Do the charges −1, −1.05 and 3/2 bind at masses 1, 1/2 and 1/2?

In the 3D continuum (ħ = 1), three particles with masses 1, 1/2 and 1/2 and charges −1, −1.05 and 3/2 have
H = p₁²/2 + p₂² + p₃² + 1.05/r₁₂ − 3/(2r₁₃) − 1.575/r₂₃.
E is the bottom of the spectrum at zero total momentum, with no exchange symmetry imposed.

Final and intermediate bounds are rounded outwards (lower ones down, upper ones up), with their coefficients rounded in the safe direction. Percentages come from the printed numbers.

1. The threshold. The atom 13 has reduced mass 1/3 and energy −3/8 and the atom 23 has reduced mass 1/4 and energy −0.310078125, so binding means E < −3/8. Far away, particle 2 feels −0.525/r, which guarantees some binding but not how much.

2. One exponential. Any state's mean energy bounds E from above. Put r₁₂ = x + y, r₁₃ = x + z, r₂₃ = y + z, with volume r₁₂r₁₃r₂₃ dx dy dz. For the weight exp(−αx − βy − γz), let Π = αβγ. In units of 1/Π³, the overlap (the integral of 1) is 2(α + β + γ)(αβ + αγ + βγ) − 4Π, and the integral of 1/r₁₂ is 2α²β² + (α + β + γ)Π. By parts, ψ = e^(−F) has ⟨p²⟩ = ⟨∇²F⟩/2. Between two exponentials with exponents a, b and a′, b′ at a particle, its p² gives (a + b)(a′ + b′) − (ab′ + a′b)(1 − cos θ), with θ the angle there, and the integral of 1 − cos θ₁ is 4α²(β + γ). Take ψ = exp(−r₁₂/2 − 6r₁₃ − 3r₂₃).
ψ² has (α, β, γ) = (13, 7, 18), Π = 1638 and overlap 2·38·451 − 4·1638 = 27724. 1/r₁₂ gives 2·91² + 62244 = 78806, 1/r₁₃ gives 2·234² + 62244 = 171756 and 1/r₂₃ gives 2·126² + 62244 = 93996.
Then p₁² gives (1/2)·78806 + 6·171756 = 1069939, p₂² gives (1/2)·78806 + 3·93996 = 321391 and p₃² gives 6·171756 + 3·93996 = 1312524. The kinetic energy is (1/2)·1069939 + 321391 + 1312524 = 4337769/2 and the net attraction is −1.05·78806 + (3/2)·171756 + 1.575·93996 = 322931.4.
Multiplying the exponents by λ gives ⟨H⟩ ≤ 78.2313λ² − 11.6480λ. At λ ≈ 0.07445, E ≤ −11.6480²/(4·78.2313) ≤ −0.43357. That is 15.6% below −3/8.

3. Two exponentials. Take ψ = φ + 2χ/3, with φ = exp(−r₁₂ − 8r₁₃ − 2r₂₃) and χ = exp(−4r₁₃ − 7r₂₃).
φ² has (α, β, γ) = (18, 6, 20), Π = 2160 and overlap 2·44·588 − 4·2160 = 43104. 1/r₁₂ gives 2·108² + 95040 = 118368, 1/r₁₃ gives 2·360² + 95040 = 354240 and 1/r₂₃ gives 2·120² + 95040 = 123840.
Then p₁² gives 118368 + 8·354240 = 2952288, p₂² gives 118368 + 2·123840 = 366048 and p₃² gives 8·354240 + 2·123840 = 3081600. The kinetic energy is (1/2)·2952288 + 366048 + 3081600 = 4923792 and the net attraction is −1.05·118368 + (3/2)·354240 + 1.575·123840 = 602121.6.
φχ has (α, β, γ) = (13, 10, 21), Π = 2730 and overlap 2·44·613 − 4·2730 = 43024. 1/r₁₂ gives 2·130² + 120120 = 153920, 1/r₁₃ gives 2·273² + 120120 = 269178 and 1/r₂₃ gives 2·210² + 120120 = 208320. The three 1 − cos θ give 20956, 13600 and 40572.
Then p₁² gives 36·43024 − 4·20956 = 1465040, p₂² gives 21·43024 − 7·13600 = 808304 and p₃² gives 110·43024 − 64·40572 = 2136032. The kinetic energy is (1/2)·1465040 + 808304 + 2136032 = 3676856 and the net attraction is −1.05·153920 + (3/2)·269178 + 1.575·208320 = 570255.
χ² has (α, β, γ) = (8, 14, 22), Π = 2464 and overlap 2·44·596 − 4·2464 = 42592. 1/r₁₂ gives 2·112² + 108416 = 133504, 1/r₁₃ gives 2·176² + 108416 = 170368 and 1/r₂₃ gives 2·308² + 108416 = 298144.
Then p₁² gives 4·170368 = 681472, p₂² gives 7·298144 = 2087008 and p₃² gives 4·170368 + 7·298144 = 2768480. The kinetic energy is (1/2)·681472 + 2087008 + 2768480 = 5196224 and the net attraction is −1.05·133504 + (3/2)·170368 + 1.575·298144 = 584949.6.
Relative to φ², the other two have the weights (4/3)·(72/91)³ ≈ 0.6604076 and (4/9)·(135/154)³ ≈ 0.2994033. The sums are about 84269.6 for the norm, 8907780 for the kinetic energy and 1153860 for the attraction.
Multiplying the exponents by λ gives ⟨H⟩ ≤ 105.706λ² − 13.6924λ. At λ ≈ 0.06477, E ≤ −13.6924²/(4·105.706) ≤ −0.44340.

Result: E ≤ −0.44340. The system is bound by at least 0.44340 − 3/8 = 0.0684, or about 18.2% of the atom's binding energy. A large basis gives −0.45186 (uncertified), so the proof finds about 89% of the binding.
Step 3's state has ⟨1/r₁₂⟩ ≤ 0.200, ⟨1/r₁₃⟩ ≈ 0.448 and ⟨1/r₂₃⟩ ≈ 0.270. So it stays below −3/8 while the coefficient of 1/r₁₂ is under 1.05 + 0.0684/0.200 ≥ 1.39.

Second case. Three particles with masses 1, 1/2 and 1/2 and charges −1, −1.1 and 3/2 have
H = p₁²/2 + p₂² + p₃² + 1.1/r₁₂ − 3/(2r₁₃) − 1.65/r₂₃.

1. The threshold. The atom 13 has reduced mass 1/3 and energy −3/8 and the atom 23 has reduced mass 1/4 and energy −0.3403125, so binding means E < −3/8. Far away, particle 2 feels −0.55/r, which guarantees some binding but not how much.

2. One exponential. Take ψ = exp(−r₁₂/2 − 7r₁₃ − 4r₂₃).
ψ² has (α, β, γ) = (15, 9, 22), Π = 2970 and overlap 2·46·663 − 4·2970 = 49116. 1/r₁₂ gives 2·135² + 136620 = 173070, 1/r₁₃ gives 2·330² + 136620 = 354420 and 1/r₂₃ gives 2·198² + 136620 = 215028.
Then p₁² gives (1/2)·173070 + 7·354420 = 2567475, p₂² gives (1/2)·173070 + 4·215028 = 946647 and p₃² gives 7·354420 + 4·215028 = 3341052. The kinetic energy is (1/2)·2567475 + 946647 + 3341052 = 11142873/2 and the net attraction is −1.1·173070 + (3/2)·354420 + 1.65·215028 = 696049.2.
Multiplying the exponents by λ gives ⟨H⟩ ≤ 113.435λ² − 14.1715λ. At λ ≈ 0.06247, E ≤ −14.1715²/(4·113.435) ≤ −0.44261. That is 18.0% below −3/8.

3. Two exponentials. Take ψ = φ + 0.8χ, with φ = exp(−r₁₂ − 8r₁₃ − 2r₂₃) and χ = exp(−4r₁₃ − 7r₂₃).
φ² has (α, β, γ) = (18, 6, 20), Π = 2160 and overlap 2·44·588 − 4·2160 = 43104. 1/r₁₂ gives 2·108² + 95040 = 118368, 1/r₁₃ gives 2·360² + 95040 = 354240 and 1/r₂₃ gives 2·120² + 95040 = 123840.
Then p₁² gives 118368 + 8·354240 = 2952288, p₂² gives 118368 + 2·123840 = 366048 and p₃² gives 8·354240 + 2·123840 = 3081600. The kinetic energy is (1/2)·2952288 + 366048 + 3081600 = 4923792 and the net attraction is −1.1·118368 + (3/2)·354240 + 1.65·123840 = 605491.2.
φχ has (α, β, γ) = (13, 10, 21), Π = 2730 and overlap 2·44·613 − 4·2730 = 43024. 1/r₁₂ gives 2·130² + 120120 = 153920, 1/r₁₃ gives 2·273² + 120120 = 269178 and 1/r₂₃ gives 2·210² + 120120 = 208320. The three 1 − cos θ give 20956, 13600 and 40572.
Then p₁² gives 36·43024 − 4·20956 = 1465040, p₂² gives 21·43024 − 7·13600 = 808304 and p₃² gives 110·43024 − 64·40572 = 2136032. The kinetic energy is (1/2)·1465040 + 808304 + 2136032 = 3676856 and the net attraction is −1.1·153920 + (3/2)·269178 + 1.65·208320 = 578183.
χ² has (α, β, γ) = (8, 14, 22), Π = 2464 and overlap 2·44·596 − 4·2464 = 42592. 1/r₁₂ gives 2·112² + 108416 = 133504, 1/r₁₃ gives 2·176² + 108416 = 170368 and 1/r₂₃ gives 2·308² + 108416 = 298144.
Then p₁² gives 4·170368 = 681472, p₂² gives 7·298144 = 2087008 and p₃² gives 4·170368 + 7·298144 = 2768480. The kinetic energy is (1/2)·681472 + 2087008 + 2768480 = 5196224 and the net attraction is −1.1·133504 + (3/2)·170368 + 1.65·298144 = 600635.2.
Relative to φ², the other two have the weights 1.6·(72/91)³ ≈ 0.7924891 and 0.64·(135/154)³ ≈ 0.4311408. The sums are about 95563.20 for the norm, 10077960 for the kinetic energy and 1322653 for the attraction.
Multiplying the exponents by λ gives ⟨H⟩ ≤ 105.459λ² − 13.8406λ. At λ ≈ 0.06562, E ≤ −13.8406²/(4·105.459) ≤ −0.45411.

Result: E ≤ −0.45411. The system is bound by at least 0.45411 − 3/8 = 0.07911, or about 21.1% of the atom's binding energy. A large basis gives −0.46346 (uncertified), so the proof finds about 89% of the binding.
Step 3's state has ⟨1/r₁₂⟩ ≤ 0.205, ⟨1/r₁₃⟩ ≈ 0.440 and ⟨1/r₂₃⟩ ≈ 0.287. So it stays below −3/8 while the coefficient of 1/r₁₂ is under 1.1 + 0.07911/0.205 ≥ 1.48.